A spin glass with local fields on the diamond lattice, repeating every 24 sites

The infinite diamond lattice has sites (0,0,0), (1,1,1), repeated with periods (2,2,0), (2,0,2) and (0,2,2), with metric R² = x² + y² + z². Spins σ = ±1 have H = −Σ J σσ′ − Σ η σ, with bonds on the pairs at R² = 3. The couplings have periods (6,6,0), (4,0,4) and (0,4,4). A cell's sites are a (0,0,0), b (2,2,0), c (4,4,0), d (1,1,1), e (3,3,1), f (5,5,1), g (2,0,2), h (0,2,2), i (4,2,2), j (2,4,2), k (6,4,2), l (4,6,2), m (3,1,3), n (1,3,3), o (5,3,3), p (3,5,3), q (7,5,3), r (5,7,3), s (2,2,4), t (4,4,4), u (6,6,4), v (3,3,5), w (5,5,5), x (7,7,5). Two letters name a bond, which may cross into the next cell. Unless listed, J = 1 and η = 0.

Sample 1: J = −1 on ad, fk, gq, kx, lr, ms; η = −1 on f, g; η = 1 on b, c, e; η = −2 on d, i, k, o, u; η = 2 on j, w.
Sample 2: J = −1 on ad, bp, cf, fk, gq, qu; η = −1 on g, j, o; η = 1 on k, l, r; η = −2 on c.
Sample 3: J = −1 on hn, tv; η = −1 on i, x; η = 1 on s; η = 2 on j, q.
Sample 4: J = −1 on an, dh, fl, hn, im, jp, kq, lx, ot, sv, ux; η = 1 on v; η = −2 on n, w; η = 2 on c, f, g, m.

Bound each sample's ground-state energy per cell, E₀, over all configurations of the infinite lattice.

Per cell, E = −S + 2W, where S is the sum of the strengths |J| and |η|, and W is that sum over the broken (positive) terms. A loop with a negative product of J, or a path [a…b] with a negative product of J and its two end fields, must break one of these terms. If such loops and paths are weighted so that those through each term add to at most its strength, their total weight is at most W. Those tried here repeat no letter, paths have at most 6 terms, and loops must close in the infinite lattice.

Sample 1 has S = 67. Its shortest candidates have 3 terms ([bd], [bo], [cf], [ei], [fk], [iw], [uw]), and the best weights give W ≥ 5. Breaking ei, iw, uw, b, f in every cell (a single letter is a field) would pay for these, but gives [cru] no break. Allowing up to 4, 5, 6 terms (29, 80, 254 candidates) gives 9, 19/2, 13.
The certificate puts weight 1 on [bd], [iw], [uw], [kxu]; 1/2 on [cf], [ei], [fk], [ebo], [gqk], [iej], [cqko], [dhnj], [damg], [jpbo], [jpto], adgvsn, aflxsm, becrlp, cqgvhr, dgmsnh, fkotpl, hrlxsv. So E₀ ≥ −67 + 2·13 = −41.
Setting σ = −1 on the whole cell breaks ad, fk, gq, kx, lr, ms, b, c, e, j, w, so W = 13 and E₀ = −41. The shortest loops and paths proved 38% of W. A ground state can break terms with spare strength only at zero density, and here these are af, an, ce, cf, ej, im, io, jn, jw, qu, ru, tv, tw.

Sample 2 has S = 56. Its shortest candidates have 3 terms ([cr], [ko]), and the best weights give W ≥ 2. Breaking cr, ko in every cell would pay for these, but gives [cfk] no break. Allowing up to 4, 5, 6 terms (8, 22, 106 candidates) gives 4, 4, 8.
The certificate puts weight 1 on [ko], [crl], [cqg], [jwur], adhvsm, afkxsn, bdgvtp, cejplf. So E₀ ≥ −56 + 2·8 = −40.
Setting σ = +1 only on k, q breaks ad, bp, cf, cq, ko, kx, l, r, so W = 8 and E₀ = −40. The shortest loops and paths proved 25% of W. Strength is spare on be, bo, ei, gm, hn, hr, im, io, iw, jn, kq, lx, ot, qu, tw, ux.

Sample 3 has S = 55. Its shortest candidate has 3 terms ([sx]), and the best weights give W ≥ 1. Breaking sx in every cell would pay for it, but gives [iwj] no break. Allowing up to 4, 5, 6 terms (6, 13, 48 candidates) gives 2, 2, 4.
The certificate puts weight 1 on [sx], [iej], afcrhn, jnsvtp. So E₀ ≥ −55 + 2·4 = −47.
Setting σ = +1 on the whole cell breaks hn, tv, i, x, so W = 4 and E₀ = −47. The shortest loops and paths proved 25% of W.

Sample 4 has S = 61. Its shortest candidates have 4 terms ([msn], [msv], [vtw]), and the best weights give W ≥ 2. Breaking ms, v in every cell would pay for these, but gives [crlf] no break. Allowing up to 5, 6 terms (19, 91 candidates) gives 6, 9.
The certificate puts weight 1 on [vtw], [crlf], [cejn], [gvsm], [gquw], afkxsn, boiwjp, bdgmie, [madhn]. So E₀ ≥ −61 + 2·9 = −43.
Setting σ = −1 only on e, i, j, k, n, o, s, w, x breaks be, bo, ce, dh, fk, fl, ms, tw, uw, so W = 9 and E₀ = −43. The shortest loops and paths proved 22% of W. Strength is spare on cf, cq, hr, hv, ko, kq, lp, lx, ot, pt, ru, ux, f.

All this took 1 s.